Josephson array at offset charge 1/4 on the strained honeycomb lattice: moment bootstrap

On the infinite strained honeycomb lattice (zigzag chains, joined by vertical bonds), each site has a phase θ and an integer charge n = −i∂/∂θ. A site has 2 zigzag bonds and 1 vertical bond. With ν = n − 1/4 and θ_ij = θ_i − θ_j,
H = ½ Σ ν_i² − (1/3) Σ_zigzag cos θ_ij − (2/3) Σ_vertical cos θ_ij.
Bound the ground-state energy per site, e.

Bounds and proved ranges are rounded outwards (lower ends down, upper ends up). Gaps come from the rounded bounds.

A first lower bound is an uncertainty relation. Let C + iS = (1/3) Σ_zigzag exp i(θ − θ_j) + (2/3) exp i(θ − θ_vertical) around a site, so that C² + S² ≤ 16/9. For A = ν − i(1/2)S, A†A ≥ 0 reads ν² ≥ ½C − ¼S². A site's energy is at least ½ν² − ½C ≥ (1/8)C² − ¼C − 2/9, so e ≥ −25/72. Using instead ν² ≥ 1/16 and C ≤ 4/3 gives −61/96.

Trial states give the upper bounds −0.1575 from a mean-field product with ⟨n⟩ = 0.24 and |⟨exp iθ⟩| = 0.74; −0.1771 from a product of clusters of 4 sites.

The bootstrap works with the moments of a large periodic lattice's ground state, which stays a ground state when averaged over the space group, complex conjugation and the global phase. Let 1 be a neighbour of site 0 across a zigzag bond and 2 be a neighbour across a vertical bond, with a prime for another such neighbour, and average over the choices. Products are Weyl-ordered. Then
e = ½⟨ν²⟩ − (1/3)⟨cos(θ₀ − θ₁)⟩ − (1/3)⟨cos(θ₀ − θ₂)⟩.
Minimizing this under constraints that the ground state obeys gives a lower bound. For any operators O, the matrix ⟨O†O′⟩ is positive (positivity), and ⟨[H, O]⟩ = 0 (stationarity). As no O can lower the energy, the matrix G(O, O′) = ½⟨O†[H, O′] + O′†[H, O]⟩ is positive too (stability). For example,
⟨[H, ν₀ exp i(θ₀ − θ₁)]⟩ = −1/6 − (1/6)⟨cos(θ₁ − θ₁′)⟩ − (1/3)⟨cos(θ₁ − θ₂)⟩ − ⟨ν₀ν₁ cos(θ₀ − θ₁)⟩ + ⟨ν₀² cos(θ₀ − θ₁)⟩ + (1/6)⟨cos(2θ₀ − 2θ₁)⟩ + (1/6)⟨cos(2θ₀ − θ₁ − θ₁′)⟩ + (1/3)⟨cos(2θ₀ − θ₁ − θ₂)⟩ = 0
⟨[H, ν₀ exp i(θ₀ − θ₂)]⟩ = −1/3 − (1/3)⟨cos(θ₁ − θ₂)⟩ − ⟨ν₀ν₂ cos(θ₀ − θ₂)⟩ + ⟨ν₀² cos(θ₀ − θ₂)⟩ + (1/3)⟨cos(2θ₀ − 2θ₂)⟩ + (1/3)⟨cos(2θ₀ − θ₁ − θ₂)⟩ = 0
G(exp(iθ), exp(iθ)) = 1/2 + ⟨ν⟩
G(exp(−iθ), exp(−iθ)) = 1/2 − ⟨ν⟩
G(exp i(θ₀ − θ₁), exp i(θ₀ − θ₁)) = 1

The first rung is positivity for the operators 1, ν₀, and ν_j and exp ±iθ_0j for the 3 neighbours j of site 0. Later rungs add stationarity and stability, which grow with the moments in use, and these groups of operators (not counting any that the first rung has):
phases (19 operators): exp iθ within three steps
far (51 operators): ν and exp iθ_ij on bonds with an end within two steps
two-step (18 operators): exp iθ_ik for two-step paths ijk that contain site 0
doubles (24 operators): exp 2iθ_ij on bonds at site 0, and exp ±i(θ_ji + θ_jk) for paths ijk that contain site 0
kicks (40 operators): exp iθ_i times 1, ν_i, ν_j or exp iθ_ij, and adjoints, on the same bonds
currents (12 operators): ν_i exp ±iθ_ij there
integers: ⟨O†N(N − 1)O′⟩ is positive for phase factors O, as N = n₀ or n₀ + n_j is a whole number
Each dual certificate is checked in interval arithmetic. Its residual is controlled by a priori bounds from ⟨ν²⟩ ≤ 1.4, which holds because e is at most the energy of n = 0.

Each row keeps the earlier constraints. Where there was a choice, the first column shows the gap that each candidate would leave, and the best was taken. Gaps to −0.1771 are relative to the best trial state's gain over the state n = 0, which is 1/32 + 0.1771 ≈ 0.2084.
gap if added | added | moments | largest matrix | e ≥ | gap | seconds (other candidates excluded)
– | first rung | 19 | 11 | −0.2980 | 58% | 0.01
phases 58%, far 49%, two-step 46%, doubles 36%, kicks 33%, currents 33%, integers 58%, stationarity 58%, stability 58% | kicks | 67 | 20 | −0.2453 | 33% | 0.03
phases 33%, far 27%, two-step 30%, doubles 33%, currents 33%, integers 32%, stationarity 32%, stability 33% | far | 192 | 62 | −0.2325 | 27% | 0.1
phases 27%, two-step 26%, doubles 26%, currents 24%, integers 26%, stationarity 25%, stability 27% | currents | 297 | 74 | −0.2265 | 24% | 0.2
phases 24%, two-step 22%, doubles 19%, integers 21%, stationarity 20%, stability 24% | doubles | 564 | 98 | −0.2175 | 19% | 0.5
phases 19%, two-step 18%, integers 18%, stationarity 18%, stability 19% | two-step | 789 | 116 | −0.2139 | 18% | 0.9
phases 18%, integers 17%, stationarity 17%, stability 18% | integers | 879 | 116 | −0.2123 | 17% | 1
phases 17%, stationarity 16%, stability 17% | stationarity | 879 | 116 | −0.2112 | 16% | 1
phases 16%, stability 16% | phases | 923 | 116 | −0.2112 | 16% | 1
– | stability | 1045 | 116 | −0.2112 | 16% | 2
The last rung has 83 stationarity equations. Its gap is 22% without currents, 21% without far, 17% without two-step, 17% without integers, 17% without doubles, 17% without stationarity and still 16% without any one of phases, kicks or stability.

Some optimal moments of the first and last rungs follow. They are uncertified, and quantities at an optimum use their unrounded values. Extremizing a moment on the last rung, with the energy held below the best trial state's, proves a range for it. A dash marks a first-rung moment that isn't in e.
moment | first rung | last rung | proved range
⟨ν⟩ | – | −0.03 | −0.20 to 0.21
⟨ν²⟩ | 0.25 | 0.36 | 0.27 to 0.51
⟨cos(θ₀ − θ₁)⟩ | 0.62 | 0.56 | 0.38 to 0.64
⟨cos(θ₀ − θ₂)⟩ | 0.65 | 0.62 | 0.46 to 0.69
⟨ν₀ν₁⟩ | – | −0.06 | −0.18 to 0.04
⟨cos(2θ₀ − 2θ₁)⟩ | – | 0.09 | −0.04 to 0.17
The mean charge ⟨n⟩ = ⟨ν⟩ + 1/4 is strictly between 0 and 1, which excludes a Mott insulator of integer filling. In all, −0.2112 ≤ e ≤ −0.1771. Fitted to the last rung's moments, the operator A ≈ ν₀ + 0.03 − 0.35i Σ_zigzag sin θ_0j − 0.54i Σ_vertical sin θ_0j + 0.048i Σ_zigzag sin 2θ_0j + 0.069i Σ_vertical sin 2θ_0j has ⟨A†A⟩ = 0.015 before rounding, against 0.36 for its first term alone, so its square is a nearly tight constraint.

With kicks, far, currents, doubles and two-step added, at other Josephson couplings:
factor | e ≥ | trial state's e | ⟨ν⟩
1/4 | −0.012 | 0.022 | −0.26 to 0.26
1/2 | −0.054 | −0.012 | −0.29 to 0.29
2 | −0.647 | −0.612 | −0.27 to 0.27
4 | −1.659 | −1.614 | −0.30 to 0.30